Heat-bath dynamics of an Ising chain with a three-spin coupling

Each site of an infinite chain has a spin + or −. A configuration's weight has a factor 2 for each triple of consecutive spins whose product is + and 1/2 for each + spin. At rate 1 each site is redrawn given all the others. Bound the generator's gap Δ in equilibrium.

All bounds are rounded outwards (lower ones down, upper ones up). The percentage width comes from the printed bounds.

Minus the generator is H = Σhᵢ, with projectors hᵢ = 1 − (conditional average over site i). In each context, with a dot for that site, the odds of +:− are
4:1 in ++·++ −−·−−
1:1 in ++·+− ++·−− +−·−− −+·++ −−·++ −−·−+
1:4 in ++·−+ +−·++ +−·−+ −+·+− −+·−− −−·+−
1:16 in +−·+− −+·−+

Path coupling gives Δ ≥ κ if a one-site difference between two copies always heals faster, by κ, than it spreads. It spreads to a neighbour at the difference of that neighbour's two flip rates. The worst contexts, one for each net rate:
context | healing rate | spreading rates at offsets −2,−1,1,2 | net
++++·+−++ | 1 | 3/10, 3/5, 0, 3/10 | −1/5
++−−·−−+− | 1 | 3/10, 15/34, 15/34, 12/85 | −11/34
++++·++−+ | 1 | 3/10, 3/5, 15/34, 12/85 | −41/85
++++·++−− | 1 | 3/10, 3/5, 15/34, 3/10 | −109/170
++++·++++ | 1 | 3/10, 3/5, 3/5, 3/10 | −4/5
So it fails.

H² is H plus anticommutators, and only nearby ones can be negative. They obey {hᵢ,hⱼ} ≥ −c(hᵢ + hⱼ), with c the largest canonical correlation below 1 between the two sites, given the rest. The leading cases at each distance, one for each nonzero value:
context | joint weights | c²
++··++ | [[4,1], [1,4]] | 15²/(5·5·5·5) = 9/25
++··+− | [[4,4], [1,16]] | 60²/(8·17·5·20) = 9/34
+−··−+ | [[1,16], [16,16]] | 240²/(17·32·17·32) = 0.195
++·+·++ | [[4,1], [1,1]] | 3²/(5·2·5·2) = 9/100
++·+·−+ | [[4,16], [1,16]] | 48²/(20·17·5·32) = 18/425
+−·+·−+ | [[1,4], [4,64]] | 48²/(5·68·5·68) = 0.0199
So c ≤ 3/5 and 0.3 at distances 1 and 2: H² ≥ (1 − 2Σc)H has coefficient −4/5 and fails.

The transfer matrix on ++, +−, −+, −− is [[2,2,0,0], [0,0,1,4], [1,4,0,0], [0,0,2,2]]/2. From 4x⁴ − 8x³ − 9x + 9 = 0 its top eigenvalue is 2.247, with left vector (1, 2.665, 2.495, 4.273) and right (1, 1.247, 1.333, 1.068). Unrounded, these give P(+++) = 0.03643, P(++−) = 0.04544, P(+−+) = 0.06469, P(+−−) = 0.20747, P(−++) = 0.04544, P(−+−) = 0.22672, P(−−+) = 0.20747, P(−−−) = 0.16634.

Upper bounds. A test function Σₓe^(ikx)uₓ gives Δ ≤ f/S, its Dirichlet form over its variance, per site. Below, [w] is 1 where the string w occurs and 0 elsewhere. For u = [−−] at k = 2π/3, f sums probability × rate × |change|² over one direction of each move that contributes: ++(−→+)−+ 0.0192 × 1/5 × 1; ++(−→+)−− 0.0154 × 1/2 × 1; −+(−→+)−+ 0.0959 × 1/17 × 1; −+(−→+)−− 0.0769 × 1/5 × 1; +−(−→+)++ 0.0192 × 1/5 × 1; +−(−→+)+− 0.0959 × 1/17 × 1; +−(−→+)−+ 0.0512 × 1/5 × 1; +−(−→+)−− 0.0411 × 1/2 × 1; −−(−→+)++ 0.0154 × 1/2 × 1; −−(−→+)+− 0.0769 × 1/5 × 1; −−(−→+)−+ 0.0411 × 1/2 × 1; −−(−→+)−− 0.0329 × 4/5 × 1. S is the Fourier sum of the covariances at all distances, and both come from unrounded values. The best few distinct bounds from each length of string, with k the best multiple of π/2 or π/3 for each u:
u | mean | covariance at distance 0, 1, … | k | S | f | Δ ≤
spin | −0.292 | 0.915, −0.174, −0.0969 | 2π/3 | 1.478 | 0.6490 | 0.440
[+−] | 0.272 | 0.198, −0.0741, −0.0202 | 2π/3 | 0.3694 | 0.1948 | 0.528
[−−] | 0.374 | 0.234, 0.0266, −0.0657 | 2π/3 | 0.3307 | 0.1428 | 0.432
[+−−] | 0.207 | 0.164, −0.0430, −0.0430 | 2π/3 | 0.3291 | 0.1865 | 0.567
[−+−] | 0.227 | 0.175, −0.0514, −0.00651 | 2π/3 | 0.3098 | 0.1377 | 0.445
[−+−−] | 0.173 | 0.143, −0.0299, −0.0299, 0.0310 | 2π/3 | 0.283 | 0.152 | 0.538
Optimizing u on 3, 4, 5, 7, 9 sites (4, 8, 16, 64, 256 parameters, 0.6 s) gives Δ ≤ 0.363, 0.360, 0.359, 0.358, 0.358 at k = 2π/3.

Lower bounds. Let εₘ be the least nonzero level of m consecutive terms with the worst fixed boundary. Terms more than 2 apart commute, so their products are ≥ 0, and ‖h‖ ≤ 1. Squaring the block and adding its translates, as Knabe did, then gives Δ ≥ (mεₘ − 2²)/(m − 2), which no length below makes positive. A semidefinite program also finds a γ for which H² − γH splits into positive m-term pieces and positive distant products, so Δ ≥ γ.
m | largest matrix | εₘ ≥ | that boundary | unknowns in the program | γ | seconds
3 | 8 | 0.4187 | +−…−− | 96 | 0.311 | 0.05
4 | 16 | 0.4187 | −+…−− | 448 | 0.332 | 0.1
5 | 32 | 0.3659 | −−…−− | 1920 | 0.346 | 2
6 | 64 | 0.3795 | +−…−− | – | not run | 0.04
7 | 128 | 0.3756 | −−…−− | – | not run | 0.1
8 | 256 | 0.3601 | −−…−− | – | not run | 0.5

So 0.346 ≤ Δ ≤ 0.358, a width of 3.4% of the upper bound.